Kambe's coupling scheme for a Heisenberg magnet on a graph of seven sites and 13 bonds

Site i has spin sᵢ and spin vector Sᵢ (ħ = 1). Find the lowest eigenvalue E₀, and the fields h at which the magnetization jumps when −hΣᵢ Sᵢᶻ is added, for
  (a) H = 3S₁·S₂ + 3S₁·S₃ + 2S₁·S₆ + 2S₁·S₇ + S₂·S₃ + 2S₂·S₆ + 2S₂·S₇ + 2S₃·S₆ + 2S₃·S₇ + 2S₄·S₆ + 2S₄·S₇ + 2S₅·S₆ + 2S₅·S₇, with all spins 1/2
  (b) H = 5S₁·S₂ + 5S₁·S₃ + S₁·S₆ + S₁·S₇ + 3S₂·S₃ + S₂·S₆ + S₂·S₇ + S₃·S₆ + S₃·S₇ + S₄·S₆ + S₄·S₇ + S₅·S₆ + S₅·S₇, with all spins 1/2
  (c) H = S₁·S₂ + S₁·S₃ + 3S₁·S₆ + 3S₁·S₇ + 3S₂·S₃ + 3S₂·S₆ + 3S₂·S₇ + 3S₃·S₆ + 3S₃·S₇ + 3S₄·S₆ + 3S₄·S₇ + 3S₅·S₆ + 3S₅·S₇, with all spins 1/2
  (d) H = 6S₁·S₂ + 6S₁·S₃ + 3S₁·S₆ + 3S₁·S₇ + 4S₂·S₃ + 3S₂·S₆ + 3S₂·S₇ + 3S₃·S₆ + 3S₃·S₇ + 3S₄·S₆ + 3S₄·S₇ + 3S₅·S₆ + 3S₅·S₇, with all spins 1

(a) Let A = S₂ + S₃, B = S₁ + A, C = S₄ + S₅, D = B + C, F = S₆ + S₇, S = D + F. Then
  H = S₂·S₃ + 3S₁·A + 2D·F = −A² + (3/2)B² − D² − F² + S² − 15/8.
These squares commute, a group of spin p has the square p(p + 1), and only the triangle rule ties their spins. For each spin of each group, keep the least sum of the terms within it, with the spins of its two parts that reach it:
  For A, spin 0 gives 0; 1 gives −2
  For B, spin 1/2 from (1/2, 1) gives −2 + 9/8 = −7/8; 3/2 from (1/2, 1) gives −2 + 45/8 = 29/8
  For C, spin 0 gives 0; 1 gives 0
  For D, spin 1/2 from (1/2, 0) gives −7/8 − 3/4 = −13/8; 3/2 from (1/2, 1) gives −7/8 − 15/4 = −37/8; 5/2 from (3/2, 1) gives 29/8 − 35/4 = −41/8
  For F, spin 0 gives 0; 1 gives −2
  For S, spin 1/2 from (3/2, 1) gives −37/8 − 2 + 3/4 = −47/8; 3/2 from (5/2, 1) gives −41/8 − 2 + 15/4 = −27/8; 5/2 from (5/2, 1) gives −41/8 − 2 + 35/4 = 13/8; 7/2 from (5/2, 1) gives −41/8 − 2 + 63/4 = 69/8

So E₀ = −47/8 − 15/8 = −31/4, at total spin 1/2. Minimizing each square separately would give −51/4, 65% too low. The slopes of the lower convex hull of the last line are the fields: the magnetization jumps to 3/2 at h = 5/2, to 5/2 at h = 5 and to 7/2 at h = 7.

(b) With the same groups,
  H = 3S₂·S₃ + 5S₁·A + D·F = −A² + (5/2)B² − (1/2)D² − (1/2)F² + (1/2)S² − 33/8.
The least partial sums are
  For A, spin 0 gives 0; 1 gives −2
  For B, spin 1/2 from (1/2, 1) gives −2 + 15/8 = −1/8; 3/2 from (1/2, 1) gives −2 + 75/8 = 59/8
  For C, spin 0 gives 0; 1 gives 0
  For D, spin 1/2 from (1/2, 0) gives −1/8 − 3/8 = −1/2; 3/2 from (1/2, 1) gives −1/8 − 15/8 = −2; 5/2 from (3/2, 1) gives 59/8 − 35/8 = 3
  For F, spin 0 gives 0; 1 gives −1
  For S, spin 1/2 from (3/2, 1) gives −2 − 1 + 3/8 = −21/8; 3/2 from (3/2, 1) gives −2 − 1 + 15/8 = −9/8; 5/2 from (3/2, 1) gives −2 − 1 + 35/8 = 11/8; 7/2 from (5/2, 1) gives 3 − 1 + 63/8 = 79/8

So E₀ = −21/8 − 33/8 = −27/4, at total spin 1/2. Minimizing each square separately would give −37/4, 37% too low. The magnetization jumps to 3/2 at h = 3/2, to 5/2 at h = 5/2 and to 7/2 at h = 17/2.

(c) With the same groups,
  H = 3S₂·S₃ + S₁·A + 3D·F = A² + (1/2)B² − (3/2)D² − (3/2)F² + (3/2)S² − 21/8.
The least partial sums are
  For A, spin 0 gives 0; 1 gives 2
  For B, spin 1/2 from (1/2, 0) gives 3/8; 3/2 from (1/2, 1) gives 2 + 15/8 = 31/8
  For C, spin 0 gives 0; 1 gives 0
  For D, spin 1/2 from (1/2, 0) gives 3/8 − 9/8 = −3/4; 3/2 from (1/2, 1) gives 3/8 − 45/8 = −21/4; 5/2 from (3/2, 1) gives 31/8 − 105/8 = −37/4
  For F, spin 0 gives 0; 1 gives −3
  For S, spin 1/2 from (3/2, 1) gives −21/4 − 3 + 9/8 = −57/8; 3/2 from (5/2, 1) gives −37/4 − 3 + 45/8 = −53/8; 5/2 from (5/2, 1) gives −37/4 − 3 + 105/8 = 7/8; 7/2 from (5/2, 1) gives −37/4 − 3 + 189/8 = 91/8

So E₀ = −57/8 − 21/8 = −39/4, at total spin 1/2. Minimizing each square separately would give −69/4, 77% too low. The magnetization jumps to 3/2 at h = 1/2, to 5/2 at h = 15/2 and to 7/2 at h = 21/2.

(d) With the same groups,
  H = 4S₂·S₃ + 6S₁·A + 3D·F = −A² + 3B² − (3/2)D² − (3/2)F² + (3/2)S² − 14.
The least partial sums are
  For A, spin 0 gives 0; 1 gives −2; 2 gives −6
  For B, spin 0 from (1, 1) gives −2; 1 from (1, 2) gives −6 + 6 = 0; 2 from (1, 2) gives −6 + 18 = 12; 3 from (1, 2) gives −6 + 36 = 30
  For C, spin 0 gives 0; 1 gives 0; 2 gives 0
  For D, spin 0 from (0, 0) gives −2; 1 from (0, 1) gives −2 − 3 = −5; 2 from (0, 2) gives −2 − 9 = −11; 3 from (1, 2) gives −18; 4 from (2, 2) gives 12 − 30 = −18; 5 from (3, 2) gives 30 − 45 = −15
  For F, spin 0 gives 0; 1 gives −3; 2 gives −9
  For S, spin 0 from (2, 2) gives −11 − 9 = −20; 1 from (3, 2) gives −18 − 9 + 3 = −24; 2 from (3, 2) gives −18 − 9 + 9 = −18; 3 from (3, 2) gives −18 − 9 + 18 = −9; 4 from (3, 2) gives −18 − 9 + 30 = 3; 5 from (3, 2) gives −18 − 9 + 45 = 18; 6 from (4, 2) gives −18 − 9 + 63 = 36; 7 from (5, 2) gives −15 − 9 + 84 = 60

So E₀ = −24 − 14 = −38, at total spin 1. Minimizing each square separately would give −74, 95% too low. The magnetization jumps to 2 at h = 6, to 3 at h = 9, to 4 at h = 12, to 5 at h = 15, to 6 at h = 18 and to 7 at h = 24.